Eight quantum particles joined as the complete multipartite graph K(3, 5): bounds from springs

Eight distinguishable particles of mass 1, except that number 8 has mass 4, move in the three-dimensional continuum at zero total momentum. They are bonded along 14, 15, 16, 17, 18, 24, 25, 26, 27, 28, 34, 35, 36, 37, 38, and H = Σpᵢ²/2mᵢ + Σ_bonds v(r), with ħ = 1. Bound the ground-state energy E for v = −1/r and v = r⁶.

Bounds are rounded outwards (lower ones down, upper ones up), and the constants in their formulas in the safe direction. Percentages come from the printed numbers.

If the kinetic energy is at least Σap², with each p conjugate to its bond, then E is at least the sum of the lowest levels e(a) of ap² + v. The naive split divides each particle's 1/2m equally among its bonds. Any springs kr²/2 on the bonds give a split that wastes nothing: if their ground state has ⟨r²⟩ = (3/2)D on a bond, then a = kD²/2 and p = Σₗ⟨rₗ·r⟩pₗ/⟨r²⟩ (optimized Hall–Post). In the tables D, a and e are rounded down in turn, and sums count each bond of a row. For k = 1 the normal modes' z = ω² solve (z − 3)³(z − 5)²(4z² − 35z + 33) = 0, and are 1.07, 3, 3, 3, 5, 5, 7.68, so Σω = ΣD ≈ 13.5.
bonds | naive a | D | a
14, 15, 16, 17, 24, 25, 26, 27, 34, 35, 36, 37 | 1/10 + 1/6 = 4/15 | 0.94724 | 0.44863
18, 28, 38 | 1/10 + 1/24 = 17/120 | 0.70284 | 0.24699

For v = −1/r, scaling gives e(a) = −0.25/a. The best springs obey k ∝ 1/D^(3/2), solved by iteration (0.06 s) and rounded.
bond | naive e | e at k = 1 | tuned k | D | a | e
14 (×12) | −0.9375 | −0.5573 | 0.47 | 1.3356 | 0.4191 | −0.5966
18 (×3) | −1.7648 | −1.0122 | 1 | 0.8065 | 0.3252 | −0.7688
Summing over bonds gives E ≥ −16.5444 (naive), −9.7242 (k = 1) and −9.4656 (tuned k). Parabolas α + 0.317 kr²/2 that touch v lie above it, so envelope theory gives Σα + (3/2)Σω ≤ −12.6107 + 14.9292 × √0.317, and E ≤ −4.2051. A Gaussian with variances sD has ⟨H⟩ ≤ 3.7323/s − 10.949/√s, so E ≤ −8.0299 at s = 0.465. Write it as exp(−ρ²/4s). Any function of this hyperradius ρ sees at most −0.71092∇² − 48.357/ρ in 21 dimensions, the operator that reproduces those terms, so E ≤ −8.2231.
Thus −9.4656 ≤ E ≤ −8.2231. Relative to the best upper bound, the three splits fall short by 101%, 18% and 15%, and the envelope misses by 49%. Tuning the springs closes 17% of the gap left at k = 1.

For v = r⁶, scaling gives e(a) ≥ 4.33859 a^(3/4). The best springs obey k ∝ D², solved by iteration (0.07 s) and rounded.
bond | naive e | e at k = 1 | tuned k | D | a | e
14 (×12) | 1.609 | 2.3782 | 1 | 0.95831 | 0.45917 | 2.4200
18 (×3) | 1.001 | 1.5200 | 0.68 | 0.79333 | 0.21398 | 1.3649
Summing over bonds gives E ≥ 22.311 (naive), 33.0984 (k = 1) and 33.1347 (tuned k). Parabolas α + 3.52 kr²/2 that touch v lie below it, so envelope theory gives Σα + (3/2)Σω ≥ −12.297 + 19.677 × √3.52, and E ≥ 24.620. A Gaussian with variances sD has ⟨H⟩ ≤ 4.9194/s + 1266.3 s³, so E ≤ 34.578 at s = 0.19. Functions of its hyperradius see at most −0.93703∇² + 0.10487 ρ⁶ in 21 dimensions, so E ≤ 34.211.
Thus 33.1347 ≤ E ≤ 34.211. Relative to the best upper bound, the three splits fall short by 35%, 3.3% and 3.1%, and the envelope misses by 28%. Tuning the springs closes 3% of the gap left at k = 1.